Ground state of 25 particles with the Coulomb repulsion 1/r in a 2D quartic trap

25 identical classical particles move in 2 dimensions, each with the energy U = ρ⁴/4 at distance ρ from the centre. Each of the 300 pairs adds v = 1/r, with r the straight-line distance. Enclose the lowest energy E₀ over all configurations.

Bounds, including the cost of any other n, are rounded outwards (lower ones down, upper ones up). Gaps come from the printed bounds.

The tangent in r² at r = 2.2 gives v ≥ 0.68181 − 0.046958r² (rounded outwards). As Σ_pairs r² ≤ 25 Σρ², each particle is left with U − 1.17395ρ² ≥ −1.3782, and E₀ ≥ 170.0. A regular 25-gon at ρ = 1.68 has the distances 0.421, 0.836, 1.237, 1.619, 1.975, 2.3, 2.589, 2.837, 3.04, 3.196, 3.3, 3.353. Unrounded, they give v = 2.375, 1.197, 0.8085, 0.6178, 0.5063, 0.4348, 0.3863, 0.3525, 0.3289, 0.3129, 0.3030, 0.2982, with U = 1.99149, so E₀ ≤ 247.9.

The best of 600 numerical descents (8 mirror lines), with its particles grouped by ρ, and with distances and energies from the unrounded positions:
particles | ρ | azimuths φ (°) | nearest r | ΣU | Σv within
1 | 0 | – | 1.057 | 0 | 0
8 | 1.057 | 23 68 113 158 203 248 293 338 | 0.781 | 2.497 | 21.228
16 | 1.78 to 1.84 | 0 23 45 68 90 113 135 158 180 203 225 248 270 293 315 338 | 0.708 | 42.811 | 65.227
Pairs between rows add 7.568 (1 with 2), 8.852 (1 with 3), 78.356 (2 with 3). The total, verified and rounded up, gives E₀ ≤ 226.539.

Let K(x, x′) = Σ_m K_m(ρ, ρ′) cos m(φ − φ′). If each K_m is a positive semidefinite form in a few functions of ρ, then Σ_ij K, with i = j included, is a sum of squares. Subtracting it and sharing the one-body terms among the pairs gives E₀ ≥ 300 min [v − 2K(x, x′) + W(x) + W(x′)] with W = [U − K(x, x)]/24. With functions adapted to the trial configuration above, a semidefinite program picks K at sampled positions, and the minimum is then bounded rigorously on small cells, and far out by the growth of U. Its dual, the relaxed optimum, is a pair distribution that no configuration need have. The table gives its (uncertified) particle count and mean ρ in zones cut midway between the rows above. Gaps are relative to 25a|v′(a)| = 35.3, with a = 0.708 the median nearest distance.
functions for m = 0, 1, … | relaxed optimum | lower bound | gap | seconds
3 2 2 1 1 | 1.6 at 0.24, 1.28 at 0.93, 22.12 at 1.65 | 211.3 | 43% | 6.4
4 3 2 2 2 1 1 1 | 0.25 at 0.31, 4.94 at 0.85, 19.81 at 1.68 | 220.39 | 17% | 7.6
6 4 4 4 3 3 2 2 1 1 1 1 | 1 at 0.28, 7.23 at 1.03, 16.77 at 1.79 | 225.42 | 3.2% | 8.2
8 6 6 5 5 5 4 4 3 3 3 2 2 2 1 1 1 | 1.13 at 0.12, 8.15 at 1.08, 15.72 at 1.81 | 226.445 | 0.27% | 20
10 9 8 8 7 7 6 6 6 5 5 4 4 4 3 3 3 2 2 2 1 1 1 1 | 1 at ≈0, 8.18 at 1.07, 15.82 at 1.81 | 226.484 | 0.16% | 48

A harmonic costs nothing on a thin ring where its own sum vanishes. On the trial's largest row, the unrounded angles give Σ_ij cos m(φ − φ′) = 0 for m = 1 to 14. Most of the best kernel's gap of 0.055 is lost in passing from sampled positions to whole cells.

The number n of particles with ρ < 0.5 is 1 in the trial and 1 in the best kernel's relaxed optimum. Once n is fixed, pairs with two, one or no particles there can have separate minima. For n = 1 a new kernel gives 24 × 0.755031 + 276 × 0.754952 ≥ 226.487. One more kernel is made for n = 0 and one for n = 2 to 25 together (154 s in all), and each n takes the best bound from any kernel, the earlier ones included:
n | E, at least
0 | 226.604
1 | 226.487
2 | 226.566
3 | 226.734
4 to 25 | 226.907
Every ground state thus has n = 1, and any other n costs at least 0.027 more. In all, 226.487 ≤ E₀ ≤ 226.539, a gap of 0.15% against the tangent's 160%.